Casimir inequalities for the spin-2 Heisenberg comb

Each cell n ∈ ℤ has spins aₙ and bₙ of length 2 (ħ = 1), and

H = Σₙ [2 aₙ·aₙ₊₁ + aₙ·bₙ].

Bound the ground-state energy per cell, e, in exact rationals by adding angular momenta.

Bounds are rounded outwards (lower ones down, upper ones up), but a fraction's decimal after ≈ is rounded to the nearest. The gap and percentages come from the printed bounds, and the one after “at most” is rounded up.

Averaged over n, let x = ⟨aₙ·aₙ₊₁⟩ and y = ⟨aₙ·bₙ⟩, so that e = 2x + y. A block here is two groups of spins, with one coupling inside each and one between them. The pairs in a group of total length A add up to [A(A + 1) − Σs(s + 1)]/2, and groups of lengths A ≥ B have a scalar product in [−B(A + 1), AB]. A block's lowest level is a linear inequality on the means, and a linear program combines these.

Single bonds give x ≥ −6 and y ≥ −6, so e ≥ −12 − 6 = −18.

Blocks of three spins:
- a₂·(a₁ + a₃) ≥ −2×(4 + 1), so x ≥ −5 (the last optimum had −6).
- a₁·(b₁ + a₂) ≥ −2×(4 + 1), so x + y ≥ −10 (was −12).
Then e = x + (x + y) ≥ −5 − 10 = −15. An optimal point is x = −5, y = −5.

Blocks of four spins:
- a₂·(a₁ + b₂ + a₃) ≥ −2×(6 + 1), so 2x + y ≥ −14 (was −15).
Then e = (2x + y) ≥ −14. An optimal point is x = −4, y = −6. Such blocks of five or six gain nothing in x and y alone.

All two-group blocks of up to six among seven consecutive spins (ordered a₁, b₁, a₂, …), with 10 unknowns, stay at −14.

From above, take products of blocks in which two groups at full length are coupled to their least total spin. The projection theorem gives the moments, and a bond between blocks has their product. Periods of 1, 2, 3 and 4 cells were searched.
- Single spins, repeated every two cells: point a₁, b₂ up and b₁, a₂ down. Then x = −4 and y = −4, so e ≤ −12.
- Pairs: nothing lower was found.
- Up to five spins, repeated every four cells: couple a₂ + b₃ + a₄ (spin 6) with a₃ to total spin 4, pointing down, so that, for example, ⟨a₂·a₃⟩ = −14/3, ⟨aᶻ₂⟩ = −28/15 and ⟨aᶻ₃⟩ = 8/5; point a₁, b₂, b₄ up and b₁ down. Then x = (−2×56/15 − 2×14/3)/4 = −21/5 and y = (−4 − 2×56/15 − 14/3)/4 = −121/30, so e ≤ −373/30 ≈ −12.4333.

Numerically, locally translation-invariant density matrices on 5 spins certify e ≥ −14.00001 (0.9 s for the best cluster tried), and a matrix-product state of bond dimension 32 certifies e ≤ −13.535 (1 s). The gap between the rational bounds −14 and −373/30 is 1.57, about 12% of |e| ≈ 13.535. By the numerical bounds, the rational lower bound's own error is at most 30% of that gap.

The matrix-product state has x = −4.487 and y = −4.561 (uncertified).

With coupling J on the y bonds, e = 2x + Jy. The inequalities above give:

J | optimal x, y | e ≥
0 to 1 | −5, −4 | −10 − 4J
1 to 8 | −4, −6 | −8 − 6J